Is there a bond in the 8kσ state of BeHe⁵⁺?

An electron in ℝ³ has H = −½Δ − 4/r_A − 2/r_B in atomic units, with A and B fixed R apart. In ξ = (r_A+r_B)/R and η = (r_B−r_A)/R, the level that becomes 8k in the united atom, 8kσ, has axial angular momentum m = 0, no node in ξ and 7 nodes in η. With its energy E(R), does W = E + 8/R have a well, or dip under its limit at infinite R?

Bounds are rounded outwards (lower ones down, upper ones up), with distances after "good to" rounded up. The percentage and the limit on t come from the printed numbers, and are rounded down.

The levels 1sσ, 2pσ, … differ only in η nodes and never cross. At large R the first 7 go to A's n = 1 to 5 and B's n = 1 to 2, so 8kσ ends at −2/9 on B (in a tie B's state is lower, as it feels the larger neighbour), with n = 3 and parabolic numbers n₁ = 0, n₂ = 2. There W ≈ −2/9 + 4/R − 18/R² − 72/R³ (uncertified), which repels at long range through the charges 4 and 1 of the fragments.

With E = −2p²/R², 2r_Ar_B(H−E) is the sum of X = −∂(ξ²−1)∂ + p²(ξ²−1) − 6Rξ on ξ > 1 and Y = −∂(1−η²)∂ + p²(1−η²) − 2Rη on |η| < 1. X's lowest eigenvalue α and Y's eighth β grow with p and cancel at the level, so 8kσ lies above a trial energy exactly when α + β > 0 there. On Laguerre and Legendre series, X and Y are diagonal plus a sum of squares. Dropping the squares beyond a cut gives exact floors under α and β, and zeroing the coefficients beyond it gives ceilings. At R = 23, cuts at N Laguerre and L Legendre terms give:
N | L | W ≥ | W ≤ | above −2/9?
2 | 9 | −0.596 | −0.007 | undecided
2 | 11 | −0.282 | −0.057 | undecided
2 | 13 | −0.098 | −0.078 | yes
3 | 15 | −0.088 | −0.083 | yes
3 | 17 | −0.085 | −0.084 | yes

By the virial theorem the product RE falls as R grows, with slope −⟨−½Δ⟩. So a floor under E at R keeps W ≥ −2/9 inwards as far as (RE + 8)/(−2/9). From R = 120:
E(120) ≥ −0.257, so RW ≥ 120×(−0.257) + 8 = −22.84, good to 103.
E(103) ≥ −0.263, so RW ≥ 103×(−0.263) + 8 = −19.089, good to 86.
E(86) ≥ −0.272, so RW ≥ 86×(−0.272) + 8 = −15.392, good to 70.
E(70) ≥ −0.284, so RW ≥ 70×(−0.284) + 8 = −11.88, good to 54.
E(54) ≥ −0.304, so RW ≥ 54×(−0.304) + 8 = −8.416, good to 38.
E(38) ≥ −0.343, so RW ≥ 38×(−0.343) + 8 = −5.034, good to 23.
E(23) ≥ −0.433, so RW ≥ 23×(−0.433) + 8 = −1.959, good to 9.
E(9) ≥ −0.319, so RW ≥ 9×(−0.319) + 8 = 5.129, which isn't negative.
These 8 steps (80 ms) prove W ≥ −2/9 for all R ≤ 120. They exclude neither a well above −2/9 nor one beyond 120. The 4/R alone would allow steps of 4/(2/9) ≈ 18; the first is 17, and the shortest but the last 14.

At R = 23, E ≤ −0.4323 lies at least 0.21 under −2/9, which is at least 60.3% of the repulsion 8/23. Multiplying both charges by t and dividing R by t multiplies E by t² and the repulsion by t³, so 8kσ would dip under its limit for t < 0.603.